Temple's inequality by Wick ordering in three dimensions

(a) A particle in three dimensions has H = −∇² + V with V = x²y²/10 + x²z²/5 + y⁴ + z⁴/4 + x² + 4y² + 4z² (ħ²/2m = 1). E₀ is its lowest energy. Enclose E₀ from the mean and variance of H in a Gaussian.
(b) As in (a), with V = x²y²/10 + x²z² + y⁴ + z⁴/4 + x² + 4y² + 4z².
(c) As in (a), with V = x²y²/10 + 2x²z² + y⁴ + z⁴/4 + x² + 4y² + 4z².

Bounds are rounded outwards (lower ones down, upper ones up), and energy variances are rounded up. Gaps and percentages come from the rounded numbers as printed.

(a) The ground state is unchanged by every reversal of coordinates that keeps V; let E₁ be the next such level. With V₀ = x² + 4y² + 4z²,
  V − V₀ = y⁴ + z⁴/4 + x²y²/10 + x²z²/5
V₀'s first such excited state is the one that grows as x² times its Gaussian, at 1 + 2 + 2 + 2 + 2 = 9, so E₁ ≥ 9 = ρ. If E₁ ≥ ρ, then (H − E₀)(H − ρ) ≥ 0, so a state of mean energy η < ρ and variance σ² gives Temple's bounds η − σ²/(ρ − η) ≤ E₀ ≤ η.

If a Gaussian φ² gives x the variance α, the Wick powers :x²: = x² − α, :x³: = x³ − 3αx and :x⁴: = x⁴ − 6αx² + 3α² are orthogonal, with ⟨(:xⁿ:)²⟩ = n!αⁿ. Mixed powers are their products. In them, the constant term of Hφ/φ is η and the rest gives σ².

Take φ = e^(−x²/2 − 5y²/4 − z²), with variances (1/2, 1/5, 1/4). Then
  Hφ/φ = x²y²/10 + x²z²/5 + y⁴ + z⁴/4 − 9y²/4 + 11/2
    = (1/10):x²y²: + (1/5):x²z²: + :y⁴: + (1/4):z⁴: + (7/100):x²: − :y²: + (19/40):z²: + 8403/1600
  σ² = (1/10)²(1/25) + (1/5)²(1/16) + (24/625) + (1/4)²(3/32) + (7/100)²(1/2) + (2/25) + (19/40)²(1/8) ≤ 0.158
with 51% of that from :y²:. So η = 8403/1600 and E₀ ≥ 8403/1600 − 0.158/(9 − 8403/1600) > 5.209.

So 5.209 ≤ E₀ ≤ 5.252, a gap of 0.82% of the zero-point energy. Numerically (uncertified) E₀ ≈ 5.2374. On the same scale the lower bound misses it by 0.54%, and the upper by 0.28%.

(b) With V₀ = x² + 4y² + 4z²,
  V − V₀ = y⁴ + z⁴/4 + x²y²/10 + x²z²
V₀'s first such excited state is the one that grows as x² times its Gaussian, at 1 + 2 + 2 + 2 + 2 = 9, so E₁ ≥ 9 = ρ.

Take φ = e^(−x²/2 − 5y²/4 − 5z²/4), with variances (1/2, 1/5, 1/5). Then
  Hφ/φ = x²y²/10 + x²z² + y⁴ + z⁴/4 − 9y²/4 − 9z²/4 + 6
    = (1/10):x²y²: + :x²z²: + :y⁴: + (1/4):z⁴: + (11/50):x²: − :y²: − (29/20):z²: + 134/25
  σ² = (1/10)²(1/25) + (1/25) + (24/625) + (1/4)²(24/625) + (11/50)²(1/2) + (2/25) + (29/20)²(2/25) ≤ 0.354
with 48% of that from :z²:. So η = 134/25 and E₀ ≥ 134/25 − 0.354/(9 − 134/25) = 47891/9100 > 5.2627.

Take φ = e^(−7x²/12 − 7y²/6 − 9z²/8), with variances (3/7, 3/14, 2/9). Then
  Hφ/φ = x²y²/10 + x²z² + y⁴ + z⁴/4 − 13x²/36 − 13y²/9 − 17z²/16 + 23/4
    = (1/10):x²y²: + :x²z²: + :y⁴: + (1/4):z⁴: − (37/315):x²: − (73/630):y²: − (101/336):z²: + 282001/52920
  σ² = (1/10)²(81/2401) + (16/441) + (243/4802) + (1/4)²(128/2187) + (37/315)²(18/49) + (73/630)²(9/98) + (101/336)²(8/81) ≤ 0.107
with 47% of that from :y⁴:. So η = 282001/52920 and E₀ ≥ 282001/52920 − 0.107/(9 − 282001/52920) > 5.2996.

So 5.2996 ≤ E₀ ≤ 5.3289, a gap of 0.55% of the zero-point energy. Numerically (uncertified) E₀ ≈ 5.32117. On the same scale the lower bounds 5.2627 and 5.2996 miss it by 1.1% and 0.41%, and the upper bounds 5.3600 and 5.3289 by 0.73% and 0.15%.

(c) With V₀ = x² + 4y² + 4z²,
  V − V₀ = y⁴ + z⁴/4 + x²y²/10 + 2x²z²
V₀'s first such excited state is the one that grows as x² times its Gaussian, at 1 + 2 + 2 + 2 + 2 = 9, so E₁ ≥ 9 = ρ.

Take φ = e^(−x²/2 − y² − z²), with variances (1/2, 1/4, 1/4). Then
  Hφ/φ = x²y²/10 + 2x²z² + y⁴ + z⁴/4 + 5
    = (1/10):x²y²: + 2:x²z²: + :y⁴: + (1/4):z⁴: + (21/40):x²: + (31/20):y²: + (11/8):z²: + 1759/320
  σ² = (1/10)²(1/16) + 2²(1/16) + (3/32) + (1/4)²(3/32) + (21/40)²(1/2) + (31/20)²(1/8) + (11/8)²(1/8) ≤ 1.03
with 29% of that from :y²:. So η = 1759/320 and E₀ ≥ 1759/320 − 1.03/(9 − 1759/320) > 5.202.

Take φ = e^(−2x²/3 − 7y²/6 − 7z²/6), with variances (3/8, 3/14, 3/14). Then
  Hφ/φ = x²y²/10 + 2x²z² + y⁴ + z⁴/4 − 7x²/9 − 13y²/9 − 13z²/9 + 6
    = (1/10):x²y²: + 2:x²z²: + :y⁴: + (1/4):z⁴: − (59/180):x²: − (611/5040):y²: − (47/126):z²: + 42573/7840
  σ² = (1/10)²(81/3136) + 2²(81/3136) + (243/4802) + (1/4)²(243/4802) + (59/180)²(9/32) + (611/5040)²(9/98) + (47/126)²(9/98) ≤ 0.202
with 51% of that from :x²z²:. So η = 42573/7840 and E₀ ≥ 42573/7840 − 0.202/(9 − 42573/7840) > 5.373.

So 5.373 ≤ E₀ ≤ 5.431, a gap of 1.1% of the zero-point energy. Numerically (uncertified) E₀ ≈ 5.4122. On the same scale the lower bounds 5.202 and 5.373 miss it by 3.9% and 0.72%, and the upper bounds 5.497 and 5.431 by 1.6% and 0.35%.